Choosing N-representability conditions beyond P, Q and G: 8 electrons in 7 orbitals of the anion C=C([NH-])O with its C1–C2 bond stretched to 1.75 Å

The anion C₂H₄NO⁻ (SMILES C=C([NH-])O, with its heavy atoms numbered from the left), with its C1–C2 bond stretched from 1.36 to 1.75 Å. Bond lengths in Å: C2–N 1.32; C1–H5 1.08. We keep 8 electrons in 7 atom-centred combinations of RHF/6-31G orbitals, and freeze the other 24. They are 1 = sp(C1→C2), 2 = sp(C2→C1), 3 = sp(C1→H5), 4 = s(H5), 5 = p(C2), 6 = p(N), 7 = p(C1).

H = Σ h_pq E_pq + ½ Σ (pq|rs)(E_pq E_rs − δ_qr E_ps), where E_pq = a_p†a_q + b_p†b_q, and a and b annihilate up and down electrons. Our bounds are for this finite model, defined by these rounded integrals, with h_pq = h_qp, (pq|rs) = (qp|rs) = (rs|pq) and all others zero. Repulsion integrals under 3 were replaced by their mean field. All energies are in millihartree.
h11 = −2940, h22 = −2787, h33 = −2910, h44 = −2206, h55 = −2358, h66 = −1956, h77 = −2572, h12 = −291, h13 = −160, h14 = −44, h23 = −22, h24 = −30, h34 = −405, h56 = −118, h57 = −49, h67 = −16
(11|11) = 725, (11|22) = 441, (11|33) = 611, (11|44) = 357, (11|55) = 333, (11|66) = 208, (11|77) = 535, (22|22) = 786, (22|33) = 333, (22|44) = 233, (22|55) = 601, (22|66) = 305, (22|77) = 330, (33|33) = 803, (33|44) = 493, (33|55) = 264, (33|66) = 181, (33|77) = 562, (44|44) = 804, (44|55) = 199, (44|66) = 159, (44|77) = 360, (55|55) = 615, (55|66) = 335, (55|77) = 270, (66|66) = 679, (66|77) = 180, (77|77) = 532
(12|12) = 11, (13|13) = 61, (14|14) = 8, (17|17) = 50, (23|23) = 4, (25|25) = 78, (34|34) = 12, (37|37) = 65, (47|47) = 5, (56|56) = 5, (57|57) = 3
(11|13) = 24, (11|14) = 27, (11|34) = −20, (11|56) = −7, (11|67) = 7, (22|12) = 6, (22|13) = 21, (22|14) = 18, (22|23) = −20, (22|24) = −4, (22|34) = −6, (22|56) = −15, (22|57) = −6, (22|67) = 3, (33|12) = −20, (33|13) = 14, (33|14) = 3, (33|23) = 15, (33|56) = −4, (33|57) = −9, (33|67) = 9, (44|12) = −8, (44|13) = 6, (44|14) = −30, (44|23) = 11, (44|24) = −5, (44|34) = 14, (55|12) = −4, (55|13) = 15, (55|14) = 12, (55|23) = −15, (55|24) = −3, (55|34) = −4, (55|56) = −8, (55|57) = −13, (66|12) = −4, (66|13) = 12, (66|14) = 4, (66|23) = −4, (66|56) = −7, (66|57) = −8, (66|67) = 9, (77|12) = −7, (77|13) = 5, (77|14) = 12, (77|23) = 7, (77|34) = −7, (77|56) = −5, (77|57) = −4, (77|67) = 6
(12|13) = 4, (12|57) = 4, (13|14) = −3, (13|23) = −7, (14|34) = −4, (15|17) = 4, (15|25) = 4, (17|25) = 15, (17|27) = 3, (17|37) = 26, (17|47) = 4, (25|26) = −7, (25|27) = 5, (25|35) = −3, (25|37) = 7, (27|37) = 3, (35|37) = −4, (37|47) = 6

How cheaply can we bound the energy E of the lowest singlet to within 0.5? The variational 2-RDM (two-electron reduced density matrix) lower bound, or bootstrap, is a semidefinite program. Its unknowns are the one- and two-body moments (expectation values), and it minimizes ⟨H⟩ under conditions that the true state meets. The moments that it finds, the minimizer, need not be those of any state. They can be taken real, and averaged over spin rotations and the changes of orbitals' signs that leave H unchanged. We start with the sum rules ⟨N⟩ = 8, ⟨E_pq N⟩ = 8⟨E_pq⟩ and ⟨S²⟩ = 0, and with ⟨O†O⟩ ≥ 0 for every O that removes two electrons (the P condition), adds two (Q) or moves one (G). At each step we try further conditions, going on to larger ones, up to a limit, if none gains much. We shortlist them by their results, and from that list keep the cheapest that meets the target, or else the cheapest that gains at least two thirds as much as the best.

For orbital 1, say, α1 = a1†a1, β1 = b1†b1, α1′ = 1 − α1, n1 = E11, q1 = n1 − 1, and S1 is its spin. A configuration lists the number of electrons in each orbital. The upper bound comes from a trial state, here the lowest singlet eigenvector, at −12047.47. Its main configurations, with their weights rounded down, are 1111112 12.1%, 1111022 8.9%, 1111121 7.8%, 0211112 6.2%, 0211022 5.7%, 1120112 4.4%. Numbers are computed in floating point unless they are called proved. Proved bounds are rounded outwards. Unproved energies and gains can be off by 1 in their last digit, as we round them so that they add up. Working uses the printed numbers, an expectation value given without working uses the unrounded moments, and a 0 may be a small number rounded.

Step 1. P, Q and G give −12054.77, which leaves a gap of 7.30. We show a few of the moments, rounded, in units of 10⁻⁴. We mostly pick ones that differ a lot from the trial state's, or that a test below depends on.
moment | meaning | trial state | minimizer
q4q5 | excess electrons in s(H5) times excess electrons in p(C2) | 63 | 125
S1·S5 | spin correlation of sp(C1→C2) and p(C2) | −238 | −333
S1·S6 | spin correlation of sp(C1→C2) and p(N) | 75 | 148
S2·S5 | spin correlation of sp(C2→C1) and p(C2) | 218 | 317
S3·S4 | spin correlation of sp(C1→H5) and s(H5) | −4351 | −4402
S3·S7 | spin correlation of sp(C1→H5) and p(C1) | 94 | 180
E37² | a pair from p(C1) to sp(C1→H5) | −92 | −256
Against the trial state, the minimizer changes the terms of H that move no electrons by −12.7. Among the others, it saves most on moving a pair from p(C1) to sp(C1→H5) (−1.1), then an electron from sp(C1→C2) to sp(C1→H5) (−0.9), then a pair from sp(C1→C2) to sp(C1→H5) (−0.5).

Erdahl's T1 condition is ⟨O†O + OO†⟩ ≥ 0 for any sum O of products of three annihilators. The three-body terms cancel. T2 is like T1, but for products of a creator followed by two annihilators. The negative eigenvalues of the whole T1 matrix, over spin orbitals, add up to −1622 in those units, with most weight on products of the orbitals 347 (10%), 125 (7%), 567 (4%) and 127 (3%). Those of T2 add up to −8915, led by 7†12 (2%), 5†34 (2%), 6†12 (2%) and 2†12 (2%).

To find the numbered tests, we scan thousands of simple inequalities at the minimizer, and pick a few that it breaks, favouring short ones with a large estimated gain.

(1) X = α3 + α4 − β5 takes integer values, so X(X − 1) ≥ 0.
⟨½X(X − 1)⟩ = ⟨β5 + α3α4 − α3β5 − α4β5⟩ = 4349 + 23 − 2347 − 2036 = −11, which is impossible. The trial state gives 9.1.

(2) This tests the spins and occupations of sp(C1→H5), s(H5) and p(C1) with the T2 operators u = b3†a3a4 and v = b7†a4a7, writing (u,v) for ⟨u†v + vu†⟩.
(u,u) = ⟨α3β3′α4 + α3′β3α4′⟩ = ⟨β3 − α3β3 + α3α4 − β3α4⟩ = 5295 − 2358 + 23 − 2958 = 2
(v,v) = ⟨α4α7β7′ + α4′α7′β7⟩ = ⟨α7′ − α4α7′ + α4β7′ − α7′β7′⟩ = 1793 − 876 + 765 − 101 = 1581
(u,v) = ⟨a3†b7†b3a7⟩ = −120
For O = 16u + v, (O,O) = 256(2) + 1581 + 32(−120) = −1747, which is impossible. The trial state gives 2066.

Braces limit O to some orbitals. Three sets in braces give the orbitals for each of O's three factors. Doublet or quartet limits O to that spin. We can ask that a few orbitals have a positive reduced density matrix, with only the electron numbers and spins that the other orbitals can complete. Its higher moments are new unknowns, shared with any other condition on those orbitals.
A condition's cost is its number of Lagrange multipliers: one for an equation or inequality, and r(r + 1)/2 for each spin block with r rows, which makes 3724 for P, Q and G. Its least eigenvalue is that of its matrix at the current minimizer, in the moments' units, with a row for each distinct product of operators. Its gain is the rise in the bound when we add it and solve again. A density matrix has a row for each allowed state. Higher moments are chosen to make the least eigenvalue as large as possible, even where kept conditions share them.
To search for good orbitals for a type of condition, we estimate the gains of many choices, solve with up to three of the most promising, and list the best. Other candidates may just take the orbitals of a numbered test. In all we solve with 17 conditions, and list 7.
condition | cost | least eigenvalue | gain
T2 on {3,7}†{4}{3,7} | 46 | −6.9 | 0.14
density matrix of {3,4,5} | 105 | −1.9 | 0.19
T2 on {5,6,7}†{4}{1,3,4} | 141 | −31 | 0.72
doublet T1 on {4}{3,7}{1,3,4,5,6,7} | 171 | −37 | 0.56
quartet T2 on {1,2,3,4} | 300 | −19 | 0.63
T2 on {3,4,7} | 423 | −22 | 0.26
T1 on {1,4}{3,4,7}{1,2,3,7} | 480 | −31 | 1.03
We keep T2 on {5,6,7}†{4}{1,3,4}, and the gap falls to 6.58.

Step 2.
moment | meaning | trial state | minimizer
S1·S6 | spin correlation of sp(C1→C2) and p(N) | 75 | 143
S3·S4 | spin correlation of sp(C1→H5) and s(H5) | −4351 | −4389
S3·S7 | spin correlation of sp(C1→H5) and p(C1) | 94 | 173
E31 | an electron from sp(C1→C2) to sp(C1→H5) | 393 | 405
E37² | a pair from p(C1) to sp(C1→H5) | −92 | −266

The negative eigenvalues of T1 add up to −1382, led by 347 (8%), 125 (4%), 134 (4%) and 124 (4%). Those of T2 add up to −7759, led by 7†12 (2%), 2†12 (2%), 6†12 (2%) and 7†15 (2%).

(3) This tests the spins and occupations of sp(C1→H5), s(H5) and p(C1) with the T2 operators u = b3†a3a4, v = b4†a3a4 and w = b7†a4a7.
(u,u) = ⟨α3β3′α4 + α3′β3α4′⟩ = ⟨β3 − α3β3 + α3α4 − β3α4⟩ = 5297 − 2368 + 29 − 2955 = 3
(v,v) = ⟨α3α4β4′ + α3′α4′β4⟩ = ⟨β4 + α3α4 − α3β4 − α4β4⟩ = 4730 + 29 − 2955 − 1786 = 18
(w,w) = ⟨α4α7β7′ + α4′α7′β7⟩ = ⟨α7′ − α4α7′ + α4β7′ − α7′β7′⟩ = 1772 − 867 + 756 − 117 = 1544
(u,v) = ⟨b4†b3 − b4†b3α3 − b4†b3α4⟩ = 4879 − 2609 − 2276 = −6
(u,w) = ⟨a3†b7†b3a7⟩ = −115
(v,w) = ⟨a7†b4†b7a3⟩ = 10
For O = 16u + 3v + w, (O,O) = 256(3) + 9(18) + 1544 + 96(−6) + 32(−115) + 6(10) = −1722, which is impossible. The trial state gives 1904. Mixing in 1722/3626 ≈ 47% of the trial state would repair it, so alone it can close at most that much of the gap.

T2′ extends T2 by letting each of its two squares add its own single annihilators, on any of the same orbitals, to O. Occupation probabilities are only the diagonal of a density matrix: each pattern of up and down electrons on the orbitals gets a nonnegative probability.
We solve with 32 conditions, and list 12.
condition | cost | least eigenvalue | gain
(3) alone | 1 | – | 0.13
occupation probabilities of {3,4,7} | 36 | −0.05 | 0.00
T1 on {3,4,7} | 37 | −15 | 0.12
quartet T2 on {1,2,3,4} | 300 | −19 | 0.48
T2 on {3,4,7} | 423 | −14 | 0.17
T1 on {1,4}{3,4,7}{1,2,3,7} | 480 | −21 | 0.76
T1 on {2,4}{1,3,7}{1,2,3,4,7} | 510 | −22 | 0.93
doublet T1 on {1,2,5}{1,6,7}{1,2,5,6} | 561 | −32 | 0.78
T2′ on {3,4,7} | 606 | −15 | 0.20
T1 on {1,2,3,4,7} | 875 | −26 | 1.21
T2′ on {5,6,7}†{1,2}{5,6,7} | 1252 | −30 | 0.63
quartet T2 on {1,2,5,6,7} | 1275 | −33 | 1.14
We keep T1 on {2,4}{1,3,7}{1,2,3,4,7}, and the gap falls to 5.65.

Step 3.
moment | meaning | trial state | minimizer
q5 | excess electrons in p(C2) | −1370 | −1332
S1·S3 | spin correlation of sp(C1→C2) and sp(C1→H5) | 72 | 136
S2·S5 | spin correlation of sp(C2→C1) and p(C2) | 218 | 307
S6·S7 | spin correlation of p(N) and p(C1) | −812 | −840
E52² | a pair from sp(C2→C1) to p(C2) | −184 | −279

The negative eigenvalues of T1 add up to −1255, led by 125 (5%), 567 (5%), 127 (4%) and 124 (4%). Those of T2 add up to −7260, led by 7†56 (2%), 2†56 (2%), 6†12 (2%) and 2†12 (2%).

(4) This tests the amplitude for moving an electron from p(C1) to p(C2) with the T2 operators u = b7†a5a6, v = b7†a6a7, w = b1†a2a6 and x = b2†a1a6.
(u,u) = ⟨α5α6β7′ + α5′α6′β7⟩ = ⟨1 − α5 − α6 − β7′ + α5α6 + α5β7′ + α6β7′⟩ = 79
(v,v) = ⟨α6α7β7′ + α6′α7′β7⟩ = ⟨α7′ − α6α7′ + α6β7′ − α7′β7′⟩ = 1119
(w,w) = ⟨β1′α2α6 + β1α2′α6′⟩ = ⟨β1 − β1α2 − β1α6 + α2α6⟩ = 2344
(x,x) = ⟨α1β2′α6 + α1′β2α6′⟩ = ⟨β2 − α1β2 + α1α6 − β2α6⟩ = 1743
(u,v) = ⟨a5†a7 − a5†a7α6 − a5†a7β7′⟩ = −311
(u,w) = ⟨−a5†b1†b7a2⟩ = −135
(u,x) = ⟨−a5†b2†b7a1⟩ = 68
(v,w) = ⟨a2†b7†b1a7⟩ = 10
(v,x) = ⟨a7†b2†b7a1⟩ = 10
(w,x) = ⟨−a2†b2†b1a1⟩ = −1812
For O = 17u + 5v + 2w + x, (O,O) = 289(79) + 25(1119) + 4(2344) + 1743 + 170(−311) + 68(−135) + 34(68) + 20(10) + 10(10) + 4(−1812) = −4761, which is impossible. The trial state gives 2754. So alone it can close at most 4761/7515 ≈ 63% of the gap.

We solve with 17 conditions, and list 8.
condition | cost | least eigenvalue | gain
(4) alone | 1 | – | 0.12
(4) with any coefficients | 10 | −17 | 0.15
doublet T1 on {5,7}{1,2,6}{1,5,6,7} | 406 | −27 | 0.65
T2 on {5,6,7} | 423 | −12 | 0.10
T1 on {1,2,6}{1,2,5,7}{2,5,6,7} | 796 | −32 | 1.02
T1 on {1,2,3,4,7} | 875 | −13 | 0.28
density matrix of {1,3,4,7} | 902 | −0.47 | 1.27
T2 on {1,2,3,4,5,7}†{6}{2,5,6,7} | 1074 | −31 | 0.44
We keep T1 on {1,2,6}{1,2,5,7}{2,5,6,7}, and the gap falls to 4.63.

Step 4.
moment | meaning | trial state | minimizer
S1·S4 | spin correlation of sp(C1→C2) and s(H5) | −81 | −123
S3·S7 | spin correlation of sp(C1→H5) and p(C1) | 94 | 140
S4·S7 | spin correlation of s(H5) and p(C1) | −99 | −143
E31 | an electron from sp(C1→C2) to sp(C1→H5) | 393 | 449
E37² | a pair from p(C1) to sp(C1→H5) | −92 | −185
Against the trial state, the minimizer changes the terms of H that move no electrons by −6.7. Among the others, it saves most on moving an electron from sp(C1→C2) to sp(C1→H5) (−1.6), then a pair from p(C1) to sp(C1→H5) (−0.6), then a pair from sp(C2→C1) to p(C2) (−0.6).

The negative eigenvalues of T1 add up to −965, led by 345 (5%), 127 (4%), 134 (4%) and 346 (4%). Those of T2 add up to −5789, led by 7†34 (2%), 5†12 (2%), 1†12 (1%) and 7†12 (1%).

We solve with 22 conditions, and list 9.
condition | cost | least eigenvalue | gain
T2 on {1,3,4} | 423 | −10 | 0.05
density matrix of {1,2,3,4} | 902 | −0.67 | 0.89
quartet T2 on {1,2,5,6,7} | 1275 | −14 | 0.40
T1 on {1,2,4}{1,2,3,4}{2,3,4,5,7} | 1411 | −27 | 0.46
doublet T1 on {1,4,7}{2,3,4}{1,2,3,5,7} | 1431 | −24 | 0.77
density matrices of {1,2,3,4} and {2,3,4,7} | 1804 | −0.68 | 1.56
T1 on {1,2,3,4,5,7} | 2695 | −28 | 1.23
doublet T1 on {1,2,3}{1,2,3,5,7}{2,3,4,5,6,7} | 3240 | −35 | 1.38
T2 on {1,2,5,6,7}†{1,5}{1,2,6,7} | 3480 | −17 | 0.30
We keep the density matrices of {1,2,3,4} and {2,3,4,7}, and the gap falls to 3.07.

Step 5.
moment | meaning | trial state | minimizer
S1·S6 | spin correlation of sp(C1→C2) and p(N) | 75 | 109
S3·S6 | spin correlation of sp(C1→H5) and p(N) | −40 | −69
S4·S6 | spin correlation of s(H5) and p(N) | 38 | 66
E31 | an electron from sp(C1→C2) to sp(C1→H5) | 393 | 434
E52² | a pair from sp(C2→C1) to p(C2) | −184 | −239

The negative eigenvalues of T1 add up to −642, led by 127 (5%), 347 (5%), 567 (5%) and 123 (5%). Those of T2 add up to −3436, led by 7†12 (3%), 5†12 (2%), 7†15 (2%) and 5†27 (2%).

We solve with 17 conditions, and list 8.
condition | cost | least eigenvalue | gain
occupation probabilities of {5,6,7} | 36 | 0.13 | 0.00
T2 on {5,6,7}†{1,2}{5,6,7} | 837 | −21 | 0.34
quartet T2 on {1,2,5,6,7} | 1275 | −15 | 0.33
T2 on {1,2,5,7} | 2380 | −12 | 0.10
doublet T1 on {1,2,3}{1,2,3,5,7}{2,3,4,5,6,7} | 3240 | −26 | 0.77
quartet T2 on {1,2,4,5,6,7}†{1,3,5,6,7}{2,3,5,6,7} | 4095 | −21 | 1.08
all of T1 | 6958 | −30 | 1.28
T2 on {1,2,5,6,7}†{1,5,6,7}{1,2,5,6,7} | 8535 | −28 | 0.66
We keep quartet T2 on {1,2,4,5,6,7}†{1,3,5,6,7}{2,3,5,6,7}, and the gap falls to 1.99.

Step 6.
moment | meaning | trial state | minimizer
S1·S3 | spin correlation of sp(C1→C2) and sp(C1→H5) | 72 | 105
S1·S4 | spin correlation of sp(C1→C2) and s(H5) | −81 | −119
S2·S3 | spin correlation of sp(C2→C1) and sp(C1→H5) | −79 | −114
E31 | an electron from sp(C1→C2) to sp(C1→H5) | 393 | 399
E17E37 | electrons from p(C1) to sp(C1→C2) and from p(C1) to sp(C1→H5) | −64 | −101

The negative eigenvalues of T1 add up to −241, led by 347 (7%), 127 (6%), 125 (5%) and 345 (4%). Those of T2 add up to −1484, led by 7†12 (2%), 5†34 (2%), 3†34 (2%) and 4†34 (2%).

We solve with 10 conditions, and list 7.
condition | cost | least eigenvalue | gain
density matrices of {1,2,5}, {1,2,6}, {1,2,7} and {1,3,5} | 420 | 0.05 | 0.03
density matrix of {1,2,5,6} | 902 | −0.05 | 0.12
quartet T2 on {3,4,5,6,7} | 1275 | −5.6 | 0.01
all of T1 | 6958 | −18 | 0.45
quartet T2 | 10878 | −15 | 0.51
T2 on {1,2,3,4,5,6,7}†{1,5,7}{1,2,3,5,6,7} | 21525 | −11 | 0.25
T2 on {2,3,4,5,6,7}†{1,2,4,6,7}{2,3,4,5,6,7} | 42240 | −16 | 0.50
We keep all of T1, and the gap falls to 1.54.

Step 7.
moment | meaning | trial state | minimizer
S1·S4 | spin correlation of sp(C1→C2) and s(H5) | −81 | −103
S3·S6 | spin correlation of sp(C1→H5) and p(N) | −40 | −69
S4·S6 | spin correlation of s(H5) and p(N) | 38 | 65
E31 | an electron from sp(C1→C2) to sp(C1→H5) | 393 | 396
E17E37 | electrons from p(C1) to sp(C1→C2) and from p(C1) to sp(C1→H5) | −64 | −87
Against the trial state, the minimizer changes the terms of H that move no electrons by −3.52. Among the others, it saves most on moving an electron from sp(C1→C2) to sp(C1→H5) (−0.15), then two electrons from p(C1) to sp(C1→C2) and sp(C1→H5) (−0.12), then an electron from sp(C1→C2) to s(H5) (−0.09).

The negative eigenvalues of T2 add up to −506, led by 6†56 (3%), 7†56 (2%), 1†12 (2%) and 2†12 (2%).

condition | cost | least eigenvalue | gain
quartet T2 | 10878 | −5.5 | 0.21
T2 on {1,2,3,4,5,6,7}†{1,5,6,7}{1,2,3,4,5,6,7} | 47341 | −12 | 0.79
We keep T2 on {1,2,3,4,5,6,7}†{1,5,6,7}{1,2,3,4,5,6,7}, and the gap falls to 0.75.

We stop here, as the conditions have grown too costly.

These seven additions cost 61645, and fall short of the target. Leaving out each addition in turn would lose 0.00, 0.00, 0.00, 0.32, 0.00, 0.10 and 0.79. For comparison, P, Q and G would leave 2.17 with all of T1 at a cost of 6958, or 0.36 with all of T2′ at a cost of 74781.

For the conditions that we kept, the Lagrange multipliers write H as a constant plus terms with nonnegative expectation values (a sum-of-squares certificate, too long to print). Rounding them and the trial state, checking in exact arithmetic and rounding the result outwards proves −12048.23 ≤ E ≤ −12047.47.
Evaluating the certificate in the trial state shows where the remaining gap is, rounded so as to add up: 0.03 in Q, 0.29 in G, 0.06 in the density matrices of {1,2,3,4} and {2,3,4,7}, 0.06 in all of T1 and 0.31 in T2 on {1,2,3,4,5,6,7}†{1,5,6,7}{1,2,3,4,5,6,7}. The other conditions have under 0.01 each.